Weighted clusters for the spin-1 bilinear-biquadratic model on a bond-depleted triangular lattice, J = (−1, −0.6, −1), b = 2

Spins 1 sit on an infinite triangular lattice with 4/9 of its bonds removed. Its 2D cell has three sites (A1, A2, B), and A2(−1,1) is A2 shifted by (−1,1) cells. Each cell's five bonds form three symmetry classes:
class 1, J₁ = −1: A1–A2, A1–A2(−1,1) (making chains)
class 2, J₂ = −0.6: A1–B(0,1), A2–B (making three-site paths)
class 3, J₃ = −1: A1–A2(−1,0) (making dimers)
H = Σ J [Sᵢ·Sⱼ + b (Sᵢ·Sⱼ)²] counts each bond once, with b = 2 and ħ = 1. Bound the ground-state energy per site, e.

Bounds are rounded outwards (lower ones down, upper ones up), and a tiny safety margin can shift even round values. Unless stated otherwise, gaps and percentages come from the printed numbers.

Let c₁, c₂, c₃ be the means of ⟨S·S⟩ over each class and q₁, q₂, q₃ those of ⟨(S·S)²⟩ over each class. Then e = −(2/3)c₁ − 0.4 c₂ − (1/3)c₃ − (4/3)q₁ − 0.8 q₂ − (2/3)q₃. One bond has S·S = −2, −1, 1 at total spin 0, 1, 2, with levels −6, −1, −3 in classes 1 and 3; −3.6, −0.6, −1.8 in class 2. Term by term, e ≥ −6 − (2/3) × 3.6 = −8.4000.

Any state bounds e from above. These repeat a unit along the given cell vectors, perhaps with commuting or disjoint gates on top, so that interval arithmetic can evaluate them on the infinite lattice.
optimized unit | repeated by | e ≤
three unentangled spins | (1,0) (0,1) | −5.6 + 10⁻⁶
one 9-site cluster | (1,1) (1,−2) | −5.7921
two 10-site and one 1-site cluster joined by six 3-site and one 2-site gate | (2,−1) (1,3) | −5.8660

For Anderson's cluster bound, spread one cell's total couplings, −2 for c₁, −1.2 for c₂, −1 for c₃, −4 for q₁, −2.4 for q₂ and −2 for q₃, over the matching terms in a cluster, to make an operator W. Averaged over its symmetry copies, ⟨W⟩ = 3e in the ground state, so e ≥ λ/3 for its lowest eigenvalue λ. The weights can be tuned, and other terms added with weights that cancel over equivalent places, since neither changes that average. These are five of 37 clusters tried with tuned weights, each the best trade-off of bound and simplicity in its size range, except IV, picked as a weaker contrast:
I, A1 with its four neighbours: A1, A2(−1,0), B(0,1), A2, A2(−1,1)
II, A1 with its four neighbours and two further sites: A1, A2(−1,0), B(0,1), A2, A2(−1,1), B, B(−1,1)
III, a class-1 bond with its six neighbours: A1, A2, B, B(0,1), A1(1,0), A2(−1,0), A1(1,−1), A2(−1,1)
IV, a class-3 bond with its six neighbours: A1, A2(−1,0), B(−1,0), B(0,1), A2, A1(−1,0), A1(0,−1), A2(−1,1)
V, a class-1 bond with its six neighbours and two further sites: A1, A2, B, B(0,1), A1(1,0), A2(−1,0), A1(1,−1), A2(−1,1), A1(0,−1), A2(0,1)

The table has certified lower bounds on e, with the number of free weights in brackets. The gap is from a row's best bound to the best trial state's energy, relative to 2.1327, that state's depth below the infinite-temperature energy −56/15.
cluster | sites | bonds by class | equal weights | tuned weights | added pair terms | added four-site terms | gap | seconds
I | 5 | 2+1+1 | −6.2400 | none free | none free | none free | 18% | <0.1
II | 7 | 2+3+1 | −6.2775 | −6.1866 (2) | −6.1251 (6) | none free | 12% | 0.3
III | 8 | 3+2+2 | −6.2114 | −6.1162 (2) | −6.0967 (8) | −6.0956 (14) | 11% | 0.9
IV | 8 | 4+2+1 | −6.1454 | none free | none free | none free | 13% | 0.1
V | 10 | 5+4+2 | −6.2470 | −6.0775 (6) | −6.0522 (16) | not run | 8.7% | 27
On V, tuned weights close 44% of the gap from −6.2470 and added pair terms 6.6%.

Number the sites of III from 1 to 8. Each row's terms share its weight evenly.
for | terms | equal weight | mean in a ground state of that W | tuned weight
c₁ | 1–2 | −2/3 | −0.185 | −2.9
c₁ | 1–8, 2–7 | −4/3 | −0.709 | 0.9
c₂ | 1–4, 2–3 | −1.2 | −0.595 | −1.2
c₃ | 1–6, 2–5 | −1 | −0.453 | −1
q₁ | 1–2 | −4/3 | 1.938 | −3.7
q₁ | 1–8, 2–7 | −8/3 | 2.701 | −0.3
q₂ | 1–4, 2–3 | −2.4 | 2.583 | −2.4
q₃ | 1–6, 2–5 | −2 | 2.442 | −2
Equal weights let q₁ be 1.938 on 1–2 but 2.701 on the equivalent 1–8. Tuning gives these two terms the weights −3.7 and −0.15, and both means become 2.362 in a mixture of the tuned W's lowest states. For total Sᶻ = 0, 1, 2, 3, 4, W's lowest levels are −18.3486, −18.2909, −18.2909, −17.9555, −17.9555, and no other sector goes below the least of them. With these rounded weights, interval Cholesky factorization proves W ≥ −18.3486, so e ≥ −6.1162.

That optimum still tells apart operators that the lattice makes equivalent. Added terms equalize the sets (a), (b) and (c) in turn, each the best of up to four tried, using five of the six further free weights.
set | added terms | mean just before its turn | weight
(a) | S·S on 1–3, 2–4 | −0.109 | 1.67
(a) | S·S on 3–6, 4–5 | −0.302 | −2.07
(a) | S·S on 3–7, 4–8 | −0.129 | 0.4
(b) | (S·S)² on 1–5, 2–6 | 2.049 | −0.43
(b) | (S·S)² on 5–7, 6–8 | 2.267 | 0.43
(c) | (S·S)² on 1–3, 2–4 | 2.111 | 1.09
(c) | (S·S)² on 3–6, 4–5 | 2.098 | −2.02
(c) | (S·S)² on 3–7, 4–8 | 2.113 | 0.93
The eight earlier weights are now 0.97, −2.97, −1.2, −1, −0.28, −3.72, −2.4, −2. With this rounding, W ≥ −18.2947, so e ≥ −6.0983, a gain of 0.0179. With unrounded weights, the three steps bring 20%, 51% and 29% of the gain. The table's −6.0967 comes from a separate certificate, with all eight free weights tuned to seven decimals.

The best lower bound is the table's entry for V with added pair terms, whose certificate isn't printed. So −6.0522 ≤ e ≤ −5.8660, which is 0.2660 to 0.4522 below the unentangled state's −5.6. Diagonalizing 12 sites with periods (2,−2) (1,1) gives an uncertified −6.0229.
uncertified mean | optimum of cluster V | best trial state | difference × coefficient in e
c₁ | −0.4274 | −0.3717 | −0.0371
c₂ | −0.4312 | −0.2989 | −0.0529
c₃ | −0.4247 | −0.3730 | −0.0172
q₁ | 2.3652 | 2.2837 | 0.1087
q₂ | 2.3936 | 2.2378 | 0.1246
q₃ | 2.3737 | 2.2838 | 0.0599
The last column adds up to 0.1860, which differs from cluster V's gap of 0.1862 owing to rounding.

Retuning cluster III, without added terms, at other values of b gives these bounds, beside some of its uncertified means:
b | e ≥ | q₁ | q₂ | q₃
0.5 | −2.1001 | 1.00 | 1.00 | 1.00
1 | −2.8001 | 1.79 | 1.79 | 1.79
1.5 | −4.4378 | 2.34 | 2.46 | 2.35
2.5 | −7.8159 | 2.38 | 2.58 | 2.38
3 | −9.5293 | 2.39 | 2.61 | 2.40
4 | −12.9810 | 2.41 | 2.64 | 2.41
Used as a trial state at another b, the original ground state has energy e + (−(2/3)q₁ − 0.4 q₂ − (1/3)q₃)(b − 2), which can't be below that row's bound. Since e ≤ −5.8660, b = 4 gives (2/3)q₁ + 0.4 q₂ + (1/3)q₃ ≤ (−12.9810 + 5.8660)/(−2) ≤ 3.558 and b = 1 gives (2/3)q₁ + 0.4 q₂ + (1/3)q₃ ≥ (−2.8001 + 5.8660)/1 ≥ 3.065.